Local energies for Rydberg atoms with blockade on a pentagonal bipyramid

The bonds ⟨ij⟩ are 1–2, 1–5, 1–6, 1–7, 2–3, 2–6, 2–7, 3–4, 3–6, 3–7, 4–5, 4–6, 4–7, 5–6, 5–7. Each atom is 0 or 1 (excited, at energy δ), and bonded atoms are never both excited. Each allowed flip has amplitude −g. Enclose the lowest eigenvalue E₀ for
  (a) g = 1; δ = −2
  (b) g = 1; δ = −4
  (c) g = 1; δ = 4

Bounds are rounded outwards (lower ones down, upper ones up). Percentages come from the rounded numbers as printed.

(a) No off-diagonal element is positive, so by Perron–Frobenius some ground state is nonnegative and has every symmetry. Up to the site permutations (1 2 3 4 5), (6 7) and (1 2)(3 5), the amplitudes (with their weights) are ψ₁ on 0000000 (1), ψ₂ on 1000000 (5), ψ₃ on 0000010 (2), ψ₄ on 1010000 (5), ψ₅ on 0000011 (1). The weight w counts the configurations that share an amplitude. H is symmetric for the squared norm Σ wψ², and ⟨H⟩ = Σ wψ(Hψ)/Σ wψ². On the amplitudes, H acts as
  (Hψ)₁ = −5ψ₂ − 2ψ₃
  (Hψ)₂ = −ψ₁ − 2ψ₂ − 2ψ₄
  (Hψ)₃ = −ψ₁ − 2ψ₃ − ψ₅
  (Hψ)₄ = −2ψ₂ − 4ψ₄
  (Hψ)₅ = −2ψ₃ − 4ψ₅
The row sums are −7, −5, −4, −6, −6, so E₀ ≥ −7 (Gershgorin).

For any positive ψ, the lowest level is a weighted average of the entry-by-entry ratios Hψ/ψ, as the overlap of ψ with that nonnegative ground state shows. So the least ratio is a lower bound (Barta), while ⟨H⟩ is an upper bound. ψ = (6, 5, 3, 6, 4) gives Hψ = (−31, −28, −16, −34, −22), with ratios of about −5.17, −5.6, −5.33, −5.67, −5.5. The least gives E₀ ≥ −17/3 ≥ −5.6667, and ⟨H⟩ = (−186 − 700 − 96 − 1020 − 88)/(36 + 125 + 18 + 180 + 16) = −418/75 ≤ −5.5733.

ψ = (13, 12, 6, 15, 8) gives Hψ = (−72, −67, −33, −84, −44), with ratios of about −5.54, −5.58, −5.5, −5.6, −5.5. The least gives E₀ ≥ −28/5 = −5.6, and ⟨H⟩ = (−936 − 4020 − 396 − 6300 − 352)/(169 + 720 + 72 + 1125 + 64) = −6002/1075 ≤ −5.5832.

ψ = (69, 65, 30, 82, 38) gives Hψ = (−385, −363, −167, −458, −212), with ratios of about −5.58, −5.58, −5.57, −5.59, −5.58. The least gives E₀ ≥ −229/41 ≥ −5.5854, and ⟨H⟩ = (−26565 − 117975 − 10020 − 187780 − 8056)/(4761 + 21125 + 1800 + 33620 + 1444) = −5.584.

Hence −5.5854 ≤ E₀ ≤ −5.584, a gap of 0.088% of the trial energy's depth below the best unsymmetrized configuration (at −4). Numerically (uncertified) E₀ ≈ −5.58401, so the lower bound has over 99% of the slack.

(b) Now
  (Hψ)₁ = −5ψ₂ − 2ψ₃
  (Hψ)₂ = −ψ₁ − 4ψ₂ − 2ψ₄
  (Hψ)₃ = −ψ₁ − 4ψ₃ − ψ₅
  (Hψ)₄ = −2ψ₂ − 8ψ₄
  (Hψ)₅ = −2ψ₃ − 8ψ₅
The row sums are −7, −7, −6, −10, −10, so E₀ ≥ −10.

ψ = (1, 1, 1, 2, 2) gives Hψ = (−7, −9, −7, −18, −18), with ratios −7, −9, −7, −9, −9. The least gives E₀ ≥ −9, and ⟨H⟩ = (−7 − 45 − 14 − 180 − 36)/(1 + 5 + 2 + 20 + 4) = −141/16 = −8.8125.

ψ = (6, 9, 3, 19, 7) gives Hψ = (−51, −80, −25, −170, −62), with ratios of about −8.5, −8.89, −8.33, −8.95, −8.86. The least gives E₀ ≥ −170/19 ≥ −8.9474, and ⟨H⟩ = (−306 − 3600 − 150 − 16150 − 434)/(36 + 405 + 18 + 1805 + 49) = −6880/771 ≤ −8.9234.

ψ = (16, 26, 6, 56, 13) gives Hψ = (−142, −232, −53, −500, −116), with ratios of about −8.875, −8.92, −8.83, −8.93, −8.92. The least gives E₀ ≥ −125/14 ≥ −8.9286, and ⟨H⟩ = (−2272 − 30160 − 636 − 140000 − 1508)/(256 + 3380 + 72 + 15680 + 169) ≤ −8.9265.

Hence −8.9286 ≤ E₀ ≤ −8.9265, a gap of 0.23% of the trial energy's depth below the best unsymmetrized configuration (at −8). Numerically E₀ ≈ −8.92655, so the lower bound has 98% of the slack.

(c) Now
  (Hψ)₁ = −5ψ₂ − 2ψ₃
  (Hψ)₂ = −ψ₁ + 4ψ₂ − 2ψ₄
  (Hψ)₃ = −ψ₁ + 4ψ₃ − ψ₅
  (Hψ)₄ = −2ψ₂ + 8ψ₄
  (Hψ)₅ = −2ψ₃ + 8ψ₅
The row sums are −7, 1, 2, 6, 6, so E₀ ≥ −7.

ψ = (4, 1, 1, 1, 1) gives Hψ = (−7, −2, −1, 6, 6), with ratios −1.75, −2, −1, 6, 6. The least gives E₀ ≥ −2, and ⟨H⟩ = (−28 − 10 − 2 + 30 + 6)/(16 + 5 + 2 + 5 + 1) = −4/29 ≤ −0.1379.

ψ = (19, 4, 4, 1, 1) gives Hψ = (−28, −5, −4, 0, 0), with ratios of about −1.47, −1.25, −1, 0, 0. The least gives E₀ ≥ −28/19 ≥ −1.4737, and ⟨H⟩ = (−532 − 100 − 32)/(361 + 80 + 32 + 5 + 1) = −664/479 ≤ −1.3862.

ψ = (88, 18, 17, 4, 4) gives Hψ = (−124, −24, −24, −4, −2), with ratios of about −1.41, −1.33, −1.41, −1, −0.5. The least gives E₀ ≥ −24/17 ≥ −1.4118, and ⟨H⟩ = (−10912 − 2160 − 816 − 80 − 8)/(7744 + 1620 + 578 + 80 + 16) = −6988/5019 ≤ −1.3923.

Hence −1.4118 ≤ E₀ ≤ −1.3923, a gap of 1.4% of the trial energy's depth below the best unsymmetrized configuration (at 0). Numerically E₀ ≈ −1.3928, so the lower bound has 97% of the slack.